Three electrons on a sphere around a monopole

Three electrons move on a continuous sphere of radius R = 2 bohr, pierced evenly by five flux quanta (all Landau levels, no Zeeman term). In units of R and ħ²/mR², and with kinetic momenta π, H = Σ½πᵢ² + ΣV over three pairs, with V = 2/r along the chord r. E is the lowest level with S = 3/2, L = 5/2.

Bounds are rounded outwards (lower ones down, upper ones up). Gaps come from the printed numbers.

Shells l = 5/2, 7/2, 9/2, 11/2, … have energies 1.25, 4.75, 9.25, 14.75, … This symmetry first occurs in the configuration (5/2)³, and has 1, 2, 3, 2, 1, 5, 1, … multiplets at kinetic energies 3.75, 7.25, 10.75, 11.75, 14.25, 15.25, 17.25, … So r ≤ 2 gives E ≥ 3.75 + 3 × 1 = 6.75.

In Legendre polynomials 1/r = ΣPₖ and r = 4/3 − (4/5)P₁ − (4/21)P₂ − (4/45)P₃ − (4/77)P₄ − … By exchange symmetry and angular momentum J, that state and the first of some other symmetries have these numbers of pairs.
pair | J | ⟨1/r⟩ = ⟨P₀⟩ + ⟨P₁⟩ + … | ⟨r⟩ | S = 3/2, L = 5/2 | S = 3/2, L = 3/2 | S = 1/2, L = 3/2 | S = 3/2, L = 9/2
(5/2)², antisymmetric | 0 | 1 − 5/7 + 5/14 − 5/42 + 1/42 + … = 6/11 | 24/13 | 2/3 | 0 | 0 | 0
(5/2)², antisymmetric | 2 | 1 − 23/49 + 1/28 + 29/588 − 1/84 + … = 325/539 | 1700/1001 | 5/6 | 15/7 | 3/7 | 9/14
(5/2)², antisymmetric | 4 | 1 + 5/49 − 5/28 − 95/1764 − 1/252 + … = 4199/4851 | 1292/1001 | 3/2 | 6/7 | 15/14 | 33/14
(5/2)², symmetric | 1 | 1 − 31/49 + 23/98 − 11/294 − 1/294 + … = 130/231 | 1800/1001 | 0 | 0 | 6/5 | 0
(5/2)², symmetric | 3 | 1 − 11/49 − 29/196 + 79/1764 + 19/1764 + … = 1105/1617 | 1.536559 | 0 | 0 | 3/10 | 0
For S = 3/2, L = 5/2, first order is 3.75 + 2 × (0.363636 + 0.502474 + 1.298392), so E ≤ 8.080. Bazley's V ≥ Π(ΠV⁻¹Π)⁻¹Π, with Π projecting on this configuration, puts 1/⟨r⟩ for ⟨1/r⟩, giving 3.75 + 2 × (0.361111 + 0.490686 + 1.162152) ≈ 7.778, but the untouched levels start at 7.25, so only that much is proved.

Projecting V + c on all products under a kinetic cut leaves the others above cut − 3c. For example 1/(V + 14.2) ≈ 0.0624 − 0.00607P₁ − 0.00491P₂ − 0.00409P₃ − … Against Rayleigh–Ritz there, relative to the Coulomb shift 4.24:
cut | multiplets | c | lower | upper | gap | time
10.75 | 3 | 0.9 | 7.932 | 8.025 | 2.2% | 20 ms
15.25 | 9 | 2.4 | 7.970 | 7.997 | 0.64% | 30 ms
23.75 | 28 | 5.2 | 7.9823 | 7.9892 | 0.16% | 0.14 s
34.25 | 58 | 8.7 | 7.9850 | 7.9879 | 0.068% | 0.42 s
50.75 | 121 | 14.2 | 7.9861 | 7.9875 | 0.033% | 2.7 s
At the last cut c = 0 would give 7.9833. Altogether 7.9861 ≤ E ≤ 7.9875. In the trial state's main configurations, the projected (and trial) state has weight 0.983 (0.983) in (5/2)³, 0.013 (0.013) in (5/2)²(7/2) and 0.003 (0.003) in (5/2)(7/2)², and its pairs average P₁ ≈ −0.276 (−0.276), P₂ ≈ −0.011 (−0.011) and P₃ ≈ −0.029 (−0.029).

The same method encloses those other symmetries' lowest levels.
symmetry | first in | first order | lowest level | against E
S = 3/2, L = 3/2 | (5/2)³ | 3.75 + 2 × (1.292075 + 0.741938) ≈ 7.818 | [7.7566, 7.7578] | 0.2283 to 0.2309 below
S = 1/2, L = 3/2 | (5/2)³ | 3.75 + 2 × (0.258415 + 0.927423 + 0.675325 + 0.205009) ≈ 7.882 | [7.8122, 7.8153] | 0.1708 to 0.1753 below
S = 3/2, L = 9/2 | (5/2)³ | 3.75 + 2 × (0.387623 + 2.040330) ≈ 8.606 | [8.4168, 8.4196] | 0.4293 to 0.4335 above